Li²⁺ in a spherical cavity with a screening cloud and a Robin wall: local-energy bounds

In atomic units, H = −½∇² − 3/r + 2.25 − 0.1875r² acts in the 3D continuum region r < 2, with ∂ψ/∂r = −ψ at r = 2. The terms after the first two are the potential of a uniform cloud of charge −3 that fills the ball. Bound E, the lowest level with ℓ = 3, from both sides. Levels are counted within that sector.

Bounds are rounded outwards (lower ones down, upper ones up). Gaps come from the printed numbers.

Put r = 2x and write the radial function as r³ f(x). On 0 < x < 1,
  Hf = [−x f″ − 8f′ − (12 − 18x + 6x³)f]/(8x).
The boundary condition is f′(1) = −5f(1). If f > 0 inside, E lies between the extremes of the local energy e = Hf/f (Barta). For e to stay finite, f needs f′(0) = −(3/2)f(0) (the cusp).

Degree 2 allows:
  f = 14 − 21x + 8x²,
  f′ = −21 + 16x,
  f″ = 16,
  8x·Hf = 360x − 474x² + 60x³ + 126x⁴ − 48x⁵,
  e = (180 − 237x + 30x² + 63x³ − 24x⁴)/(56 − 84x + 32x²).
Expand both polynomials in x^j(1 − x)^(4 − j):
j | numerator | denominator | ratio
0 | 180 | 56 | 3.214
1 | 483 | 140 | 3.450
2 | 399 | 116 | 3.440
3 | 132 | 36 | 3.667
4 | 12 | 4 | 3.000
The denominators are positive, so f has no other zero and e is a weighted mean of the ratios. Rows 4 and 3 prove 3.000 ≤ E ≤ 3.667. Subdivision sharpens that to 3.000 ≤ E ≤ 3.467, with e least at x = 1.

Degree 6 does better:
  f = 256 − 384x + 129x² + 61x³ − 73x⁴ + 40x⁵ − 10x⁶,
  f′ = −384 + 258x + 183x² − 292x³ + 200x⁴ − 60x⁵,
  f″ = 258 + 366x − 876x² + 800x³ − 300x⁴,
  8x·Hf = 6894x − 10290x² + 3266x³ + 1878x⁴ − 1788x⁵ + 474x⁶ + 258x⁷ − 240x⁸ + 60x⁹,
  e = (3447 − 5145x + 1633x² + 939x³ − 894x⁴ + 237x⁵ + 129x⁶ − 120x⁷ + 30x⁸)/(1024 − 1536x + 516x² + 244x³ − 292x⁴ + 160x⁵ − 40x⁶).
Expand both polynomials in x^j(1 − x)^(8 − j):
j | numerator | denominator | ratio
0 | 3447 | 1024 | 3.36621
1 | 22431 | 6656 | 3.37004
2 | 62134 | 18436 | 3.37025
3 | 95724 | 28428 | 3.36724
4 | 89511 | 26588 | 3.36659
5 | 51668 | 15336 | 3.36907
6 | 17832 | 5284 | 3.37472
7 | 3327 | 988 | 3.36741
8 | 256 | 76 | 3.36842
Rows 0 and 6 prove 3.36621 ≤ E ≤ 3.37472. Subdivision sharpens that to 3.36621 ≤ E ≤ 3.37016, with e least at x = 0.

The next level in the sector is Δ ≈ 5.76 higher. Polynomials fitted to flatten e about a numerical solution's energy, checked exactly, give:
degree | lower | upper | gap/Δ | seconds
4 | 3.330 | 3.402 | 0.013 | 0.006
6 | 3.3687 | 3.3701 | 2.4e-4 | 0.01
8 | 3.3693830 | 3.3693924 | 1.6e-6 | 0.01
10 | 3.36938734 | 3.36938788 | 9.4e-8 | 0.02

At E ≈ 3.3694 the eigenfunction's series begins 1 − 1.5x + 0.502x² + 0.247x³ − 0.306x⁴ + 0.174x⁵, and f/256 begins 1 − 1.5x + 0.504x² + 0.238x³ − 0.285x⁴ + 0.156x⁵. The printed f of degree 6 has ⟨r⟩ ≈ 1.624, against 1.624 for the eigenfunction (both uncertified). Its bounds are 6.9e-4 Δ apart, while its mean energy is only 3.1e-9 Δ above E (from unrounded values).

The sector's lowest level of H + g/r is concave in g, with slope ⟨1/r⟩. Local-energy bounds put it above 3.433016 at g = 0.1, above 3.305699 at g = −0.1 and below 3.369388 at g = 0. The two chords give 0.63628 ≤ ⟨1/r⟩ ≤ 0.63689.